Eight bosons on Haldane's sphere at 2l = 5 with gate-screened repulsion

N = 8 bosons share the 6 orbitals of one Landau level on a sphere, a finite shell with l = 5/2. That is one flux quantum below the value 2l = N − 2 of the Moore–Read ν = 1 state. With n_m the number of pairs of angular momentum 2l − m (m even), and Haldane's pseudopotentials V_m as coefficients,
H = 0.6387 n₀ + 0.1119 n₂ + 0.0673 n₄.
These are the rounded values for 1/r − 1/√(r² + 4) (in units of e²/εℓ) in the n = 0 Landau level, with r the chord in magnetic lengths ℓ and radius √(5/2). There is no neutralizing background. Bound the ground-state energy E.

Bounds are rounded outwards (lower ones down, upper ones up), and the certificate's constant down. Gaps come from the printed numbers.

The 3 numbers n_m ≥ 0 sum to 28. Spread evenly over the pair states they give 10.68, the mean energy of all 1,287 states. The occupations 300050 of the L_z orbitals give E ≤ 7.83. An unrestricted condensate (30 ms) gives E ≤ 8.54. The best vector in 73 occupation states (7 ms) gives E ≤ 6.64. Gaps to the best upper bound are given as shares of the 4.04 gained below that mean.

Minimizing ⟨H⟩ over mean n_m, under conditions that every state obeys, bounds E from below. The rank-k density multipole has the square G_k = 8 + 2 Σ R_k(m) n_m ≥ 0, where the 6j symbol in R_k(m) = 6(−1)^m{5/2 5/2 5−m; 5/2 5/2 k} makes it a polynomial in x = (5 − m)(6 − m)/17.5 − 1: R₁ = x, R₂ = (105 x² + 6 x − 35)/64.
With G₁ alone, the minimum 5.59 has n₀ = 14/3 and n₂ = 70/3, where R₁ ≈ 0.714, −0.314 and G₁ = 0. Dually, with rounded multipliers, every V_m ≥ 0.2728 + 0.5122 R₁, and Σ R_k n_m ≥ −4, so E ≥ 28·0.2728 − 4·0.5122 ≥ 5.58.
With G₁ and G₂ alone, the minimum 6.25 has n₀ = 166/27, n₂ = 518/27 and n₄ = 8/3, where R₂ ≈ 0.357, −0.414, 0.657 and G₁ = G₂ = 0. Dually, again with rounded multipliers, every V_m ≥ 0.3023 + 0.3881 R₁ + 0.1654 R₂, so E ≥ 28·0.3023 − 4·0.5535 ≥ 6.25.
Each row gives the bound, and the multipole that its minimum violates most, both from unrounded n_m.
conditions | E ≥ | gap | worst multipole | time
G_k, k ≤ 1 | 5.59 | 26% | G₂ = −8.0 | <1 ms
G_k, k ≤ 2 | 6.25 | 9.7% | all ≥ 0 | <1 ms
Onsager's choice, subtracting the potential's own multipole expansion, gives 5.23 (gap 35%).

A rounded certificate for the full linear program subtracts
0.194 G₁ + 0.083 G₂
from H, leaving the constant −2.2160 and pair energies ≥ 0.3018. So E ≥ 28·0.3018 − 2.2160 ≥ 6.23. The best trial state's excess of 0.41 over that sits, by unrounded values, in G₂ (96%) and n₂ (3%), with the other 1% in smaller terms. The unrounded certificate, which isn't printed, proves the stronger 6.25.

In all, 6.25 ≤ E ≤ 6.64, with the lower bound from the unrounded certificate.

The mean n_m at each optimum, and the structure factor from all the unrounded n_m (uncertified):
m | x | spread evenly | linear program | best trial
0 | 0.71 | 14.67 | 6.15 | 7.01
2 | −0.31 | 9.33 | 19.19 | 16.77
4 | −0.89 | 4.00 | 2.67 | 4.22
G_k/8 for k = 1, …, 5, linear program: 0, 0, 2.78, 3.11, 2.05.
Best trial: 0.00, 0.58, 2.45, 2.79, 2.26.

Adding ⟨H⟩ ≤ 6.64 and extremizing each quantity proves that every ground state has 6.14 ≤ ⟨n₀⟩ ≤ 7.02, 16.75 ≤ ⟨n₂⟩ ≤ 19.19, 22.28 ≤ ⟨G₄⟩ ≤ 24.89 and G₁ ≤ 2.00. As L(L + 1) = 8.75 G₁, its angular momentum is L ≤ 3, out of a possible 20.